Exact dimer ground states of a spin-1 chain with two dimers per cell

Each cell n ∈ ℤ has spins aₙ, bₙ, cₙ and dₙ of length 1 (ħ = 1), in that order. With Tₙ = aₙ + bₙ and Uₙ = cₙ + dₙ,

H = D + λV, D = Σₙ [0.5 Tₙ² + Uₙ²], V = Σₙ [dₙ·Tₙ₊₁ + aₙ·Uₙ + bₙ·Uₙ].

Singlets on these dimers have energy 0. Bracket the range −λ₋ ≤ λ ≤ λ₊ in which no state is lower.

Bounds are rounded outwards (lower ones down, upper ones up), but values after ≈ are rounded to the nearest. Percentages come from the printed bounds.

If C is a spin, or a sum of spins, outside a dimer of total spin T, and has length at most ℓ, then −r T²/2 ≤ C·T ≤ ℓ T²/2, with r = 1 for ℓ = ½ and ℓ + 1 otherwise, the triplet being the worst case. H ≥ 0 as long as each dimer's term in D pays for its terms in λV.

For λ > 0, the terms of V, grouped by dimer, obey dₙ₋₁·Tₙ ≥ −2 Tₙ²/2 and (aₙ + bₙ)·Uₙ ≥ −3 Uₙ²/2, so λ₊ ≥ 1/2. H is also the sum of the translates of

(1/6) T₁² + (1/3) T₂² + U₁² + λ[d₁·T₂ + a₁·U₁ + b₁·U₁],

which on a₁…b₂ first turns negative at |λ| = 1.0000 for total spin 0, 0.9414 for 1, 0.9388 for 2 and 1.0478 for 3 (and no sooner for any other), so λ₊ ≥ 0.938.

Any state with ⟨λV⟩ < 0 wins once |λ| > ⟨D⟩/|⟨V⟩|. Trial states that gained little or nothing are left out. As a product state that repeats every two cells, couple b₁ with c₁ to a singlet, so that ⟨b₁·c₁⟩ = −2; couple d₁ + c₂ (spin 2) with a₂ to total spin 1, pointing down, so that, for example, ⟨d₁·a₂⟩ = −3/2, ⟨dᶻ₁⟩ = −3/4 and ⟨aᶻ₂⟩ = 1/2; likewise b₂ + a₃ with d₂, pointing up. Per cell this has ⟨D⟩ = 105/16 and ⟨V⟩ = −159/32, so λ₊ ≤ 70/53 ≈ 1.3208. The best state of a finite run, with singlets elsewhere, gives λ₊ ≤ 1.2899 on c₁…b₂ (total spin 1), 1.1193 on c₁…d₂ (1) and 1.0887 on c₁…b₃ (1). Matrix-product states of bond dimension χ give λ₊ ≤ 2.1636/2.1963 ≤ 0.9852 (χ = 8), 2.0389/2.0814 ≤ 0.9796 (χ = 16) and 2.0379/2.0825 ≤ 0.9786 (χ = 32). The shares printed above for a₁…b₂ are rounded, so its optimized bound below is higher. Sharing each term among its copies in a cluster, equally or optimally, gives these lower bounds on λ₊:

best cluster tried of each length | equal shares | optimized | short of 0.9786 by | time
d₁…d₂ | 0.4999 | 0.4999 | 49% | 0.02 s
a₁…b₂ | 0.867 | 0.941 | 3.8% | 0.05 s
d₁…b₃ | 0.4999 | 0.953 | 2.6% | 0.2 s
c₁…b₃ | 0.699 | 0.957 | 2.2% | 3 s

So 0.957 ≤ λ₊ ≤ 0.9786. The lower bound comes from the row c₁…b₃, and the upper from the state with χ = 32, by separate certificates that are not printed.

For λ < 0, the terms of −V, grouped by dimer, obey −dₙ₋₁·Tₙ ≥ −Tₙ²/2 and −(aₙ + bₙ)·Uₙ ≥ −2 Uₙ²/2, so λ₋ ≥ 1.

As a product state that repeats every cell, point a₁, b₁, c₁, d₁ up. Per cell this has ⟨D⟩ = 9 and ⟨V⟩ = 6, so λ₋ ≤ 3/2. Finite runs give λ₋ ≤ 1.4486 on c₁…b₃ (total spin 4). Matrix-product states give λ₋ ≤ 6.3642/4.6206 ≤ 1.3774 (χ = 4) and 5.4426/4.0044 ≤ 1.3592 (χ = 8). Clusters give these lower bounds on λ₋:

best cluster tried of each length | equal shares | optimized | short of 1.3592 by | time
d₁…d₂ | 0.9999 | 0.9999 | 26% | 0.03 s
a₁…b₂ | 1.055 | 1.295 | 4.7% | 0.08 s
d₁…b₃ | 0.9999 | 1.325 | 2.5% | 0.2 s
a₁…d₂ | 0.834 | 1.330 | 2.1% | 2 s

So 1.33 ≤ λ₋ ≤ 1.3592. The lower bound comes from the row a₁…d₂, and the upper from the state with χ = 8, by separate certificates that are not printed.